A Robin wall in a quartic potential

(a) A particle on x > 0, with ψ′(0) = −(1/4)ψ(0), has H = −d²/dx² + V with V = x⁴/4 (ħ²/2m = 1). Enclose its lowest energy E₀.
(b) As in (a), with V = 4x⁴.
(c) As in (a), with V = 9x⁴.

Bounds are rounded outwards (lower ones down, upper ones up). Gaps and percentages come from the rounded numbers as printed.

(a) The energy is ∫(ψ′² + Vψ²) − (1/4)ψ(0)². Completing the square with any W gives ∫((ψ′ + Wψ)² + Uψ²), with U = V + W′ − W², plus a boundary term. The boundary term is (W(0) − 1/4)ψ(0)², so W(0) = 1/4 gives E₀ ≥ inf U.

For W = 1/4, U = x⁴/4 − 1/16, and
  U + 1/16 = x⁴/4 ≥ 0
so E₀ ≥ −1/16 > −0.063.

With W = 1/4 + ax, inf U is largest near a = 0.444. For W = 1/4 + x/2, U = x⁴/4 + 1/2 − (x²/4 + x/4 + 1/16), and
  U − 1/6 = x⁴/4 − x²/4 − x/4 + 13/48 = x(x − 5/6)²(x/4 + 5/12) + (13/48)(x − 1)² + x/432 ≥ 0
so E₀ ≥ 1/6 > 0.166.

With W = 1/4 + ax + bx², inf U is largest near a = 0.398 and b = 0.232. For W = 1/4 + 2x/5 + 7x²/30, U = x⁴/4 + 7x/15 + 2/5 − (49x⁴/900 + 14x³/75 + 83x²/300 + x/5 + 1/16), and
  U − 799/2430 = (x − 13/12)²(44x²/225 + 32x/135 + 1/135) + 11x/2430 ≥ 0
so E₀ ≥ 799/2430 > 0.328.

Upper bound. In this form of the energy a trial state needs no condition at 0. Take ψ = (1 + 5x/3)φ with φ = e^(−5x/3), so that ψ′/φ = −25x/9. Averaging over the normalized φ², ⟨xⁿ⁺¹⟩/⟨xⁿ⟩ = 3(n + 1)/10, so ⟨x⟩ = 3/10, ⟨x²⟩ = 9/50, ⟨x⁴⟩ = 243/1250, ⟨x⁵⟩ = 729/2500 and ⟨x⁶⟩ = 6561/12500. Then
  norm = ⟨25x²/9 + 10x/3 + 1⟩ = 1/2 + 1 + 1 = 5/2
  kinetic = ⟨625x²/81⟩ = 25/18
  potential = ⟨25x⁶/36 + 5x⁵/6 + x⁴/4⟩ = 729/2000 + 243/1000 + 243/5000 = 6561/10000
Also ψ(0)²/∫φ² = 10/3, so E₀ ≤ (25/18 + 6561/10000 − 5/6)/(5/2) < 0.485.

Take ψ = (1 + 2x + 15x²/4)φ with φ = e^(−5x/2), so that ψ′/φ = −75x²/8 + 5x/2 − 1/2. Averaging over the normalized φ², ⟨xⁿ⁺¹⟩/⟨xⁿ⟩ = (n + 1)/5, so ⟨x⟩ = 1/5, ⟨x²⟩ = 2/25, ⟨x³⟩ = 6/125, ⟨x⁴⟩ = 24/625, ⟨x⁵⟩ = 24/625, ⟨x⁶⟩ = 144/3125, ⟨x⁷⟩ = 1008/15625 and ⟨x⁸⟩ = 8064/78125. Then
  norm = ⟨225x⁴/16 + 15x³ + 23x²/2 + 4x + 1⟩ = 27/50 + 18/25 + 23/25 + 4/5 + 1 = 199/50
  kinetic = ⟨5625x⁴/64 − 375x³/8 + 125x²/8 − 5x/2 + 1/4⟩ = 27/8 − 9/4 + 5/4 − 1/2 + 1/4 = 17/8
  potential = ⟨225x⁸/64 + 15x⁷/4 + 23x⁶/8 + x⁵ + x⁴/4⟩ = 1134/3125 + 756/3125 + 414/3125 + 24/625 + 6/625 = 2454/3125
Also ψ(0)²/∫φ² = 5, so E₀ ≤ (17/8 + 2454/3125 − 5/4)/(199/50) = 41507/99500 < 0.418.

So 0.328 ≤ E₀ ≤ 0.418, a gap of 20% of the height above the sum of min V and the bare contact level (0.453). Numerically (uncertified) E₀ ≈ 0.3903. On the same scale the lower bounds −0.063, 0.166 and 0.328 miss it by 100%, 50% and 14%, and the upper bounds 0.485 and 0.418 by 21% and 6.1%.

(b) The boundary term is (W(0) − 1/4)ψ(0)², so W(0) = 1/4 gives E₀ ≥ inf U.

For W = 1/4, U = 4x⁴ − 1/16, and
  U + 1/16 = 4x⁴ ≥ 0
so E₀ ≥ −1/16 > −0.063.

With W = 1/4 + ax, inf U is largest near a = 1.29. For W = 1/4 + x, U = 4x⁴ + 1 − (x² + x/2 + 1/16), and
  U − 2/3 = 4x⁴ − x² − x/2 + 13/48 = 4(x² − 1/5)² + (3/5)(x − 5/12)² + 1/150 ≥ 0
so E₀ ≥ 2/3 > 0.666.

With W = 1/4 + ax + bx², inf U is largest near a = 1.17 and b = 0.865. For W = 1/4 + 7x/6 + 5x²/6, U = 4x⁴ + 5x/3 + 7/6 − (25x⁴/36 + 35x³/18 + 16x²/9 + 7x/12 + 1/16), and
  U − 53/48 = 119x⁴/36 − 35x³/18 − 16x²/9 + 13x/12 = x(x − 2/3)²(119x/36 + 39/16) + 11x³/432 + x²/324 ≥ 0
so E₀ ≥ 53/48 > 1.104.

Upper bound. Take ψ = (1 + 4x)φ with φ = e^(−3x), so that ψ′/φ = 1 − 12x. Averaging over the normalized φ², ⟨xⁿ⁺¹⟩/⟨xⁿ⟩ = (n + 1)/6, so ⟨x⟩ = 1/6, ⟨x²⟩ = 1/18, ⟨x⁴⟩ = 1/54, ⟨x⁵⟩ = 5/324 and ⟨x⁶⟩ = 5/324. Then
  norm = ⟨16x² + 8x + 1⟩ = 8/9 + 4/3 + 1 = 29/9
  kinetic = ⟨144x² − 24x + 1⟩ = 8 − 4 + 1 = 5
  potential = ⟨64x⁶ + 32x⁵ + 4x⁴⟩ = 80/81 + 40/81 + 2/27 = 14/9
Also ψ(0)²/∫φ² = 6, so E₀ ≤ (5 + 14/9 − 3/2)/(29/9) = 91/58 < 1.569.

Take ψ = (1 + 3x + 10x²)φ with φ = e^(−4x), so that ψ′/φ = −40x² + 8x − 1. Averaging over the normalized φ², ⟨xⁿ⁺¹⟩/⟨xⁿ⟩ = (n + 1)/8, so ⟨x⟩ = 1/8, ⟨x²⟩ = 1/32, ⟨x³⟩ = 3/256, ⟨x⁴⟩ = 3/512, ⟨x⁵⟩ = 15/4096, ⟨x⁶⟩ = 45/16384, ⟨x⁷⟩ = 315/131072 and ⟨x⁸⟩ = 315/131072. Then
  norm = ⟨100x⁴ + 60x³ + 29x² + 6x + 1⟩ = 75/128 + 45/64 + 29/32 + 3/4 + 1 = 505/128
  kinetic = ⟨1600x⁴ − 640x³ + 144x² − 16x + 1⟩ = 75/8 − 15/2 + 9/2 − 2 + 1 = 43/8
  potential = ⟨400x⁸ + 240x⁷ + 116x⁶ + 24x⁵ + 4x⁴⟩ = 7875/8192 + 4725/8192 + 1305/4096 + 45/512 + 3/128 = 8061/4096
Also ψ(0)²/∫φ² = 8, so E₀ ≤ (43/8 + 8061/4096 − 2)/(505/128) = 4377/3232 < 1.355.

So 1.104 ≤ E₀ ≤ 1.355, a gap of 19% of the height above the sum of min V and the bare contact level (1.32). Numerically (uncertified) E₀ ≈ 1.2597. On the same scale the lower bounds −0.063, 0.666 and 1.104 miss it by 100%, 45% and 12%, and the upper bounds 1.569 and 1.355 by 23% and 7.2%.

(c) The boundary term is (W(0) − 1/4)ψ(0)², so W(0) = 1/4 gives E₀ ≥ inf U.

For W = 1/4, U = 9x⁴ − 1/16, and
  U + 1/16 = 9x⁴ ≥ 0
so E₀ ≥ −1/16 > −0.07.

With W = 1/4 + ax, inf U is largest near a = 1.74. For W = 1/4 + 2x, U = 9x⁴ + 2 − (4x² + x + 1/16), and
  U − 39/40 = 9x⁴ − 4x² − x + 77/80 = (x − 1/2)²(9x² + 9x + 1/4) + (5/2)(x − 3/5)² ≥ 0
so E₀ ≥ 39/40 > 0.97.

With W = 1/4 + ax + bx², inf U is largest near a = 1.59 and b = 1.27. For W = 1/4 + 8x/5 + 6x²/5, U = 9x⁴ + 12x/5 + 8/5 − (36x⁴/25 + 96x³/25 + 79x²/25 + 4x/5 + 1/16), and
  U − 3/2 = x(x − 7/12)²(189x/25 + 249/50) + (31/400)(x − 2/3)² + 7x/800 + 11/3600 ≥ 0
so E₀ ≥ 3/2 = 1.5.

Upper bound. Take ψ = (1 + 3x)φ with φ = e^(−3x), so that ψ′/φ = −9x. Averaging over the normalized φ², ⟨xⁿ⁺¹⟩/⟨xⁿ⟩ = (n + 1)/6, so ⟨x⟩ = 1/6, ⟨x²⟩ = 1/18, ⟨x⁴⟩ = 1/54, ⟨x⁵⟩ = 5/324 and ⟨x⁶⟩ = 5/324. Then
  norm = ⟨9x² + 6x + 1⟩ = 1/2 + 1 + 1 = 5/2
  kinetic = ⟨81x²⟩ = 9/2
  potential = ⟨81x⁶ + 54x⁵ + 9x⁴⟩ = 5/4 + 5/6 + 1/6 = 9/4
Also ψ(0)²/∫φ² = 6, so E₀ ≤ (9/2 + 9/4 − 3/2)/(5/2) = 21/10 = 2.1.

So 1.50 ≤ E₀ ≤ 2.10, a gap of 34% of the height above the sum of min V and the bare contact level (1.79). Numerically (uncertified) E₀ ≈ 1.725. On the same scale the lower bounds −0.07, 0.97 and 1.50 miss it by 100%, 42% and 13%, and the upper by 21%.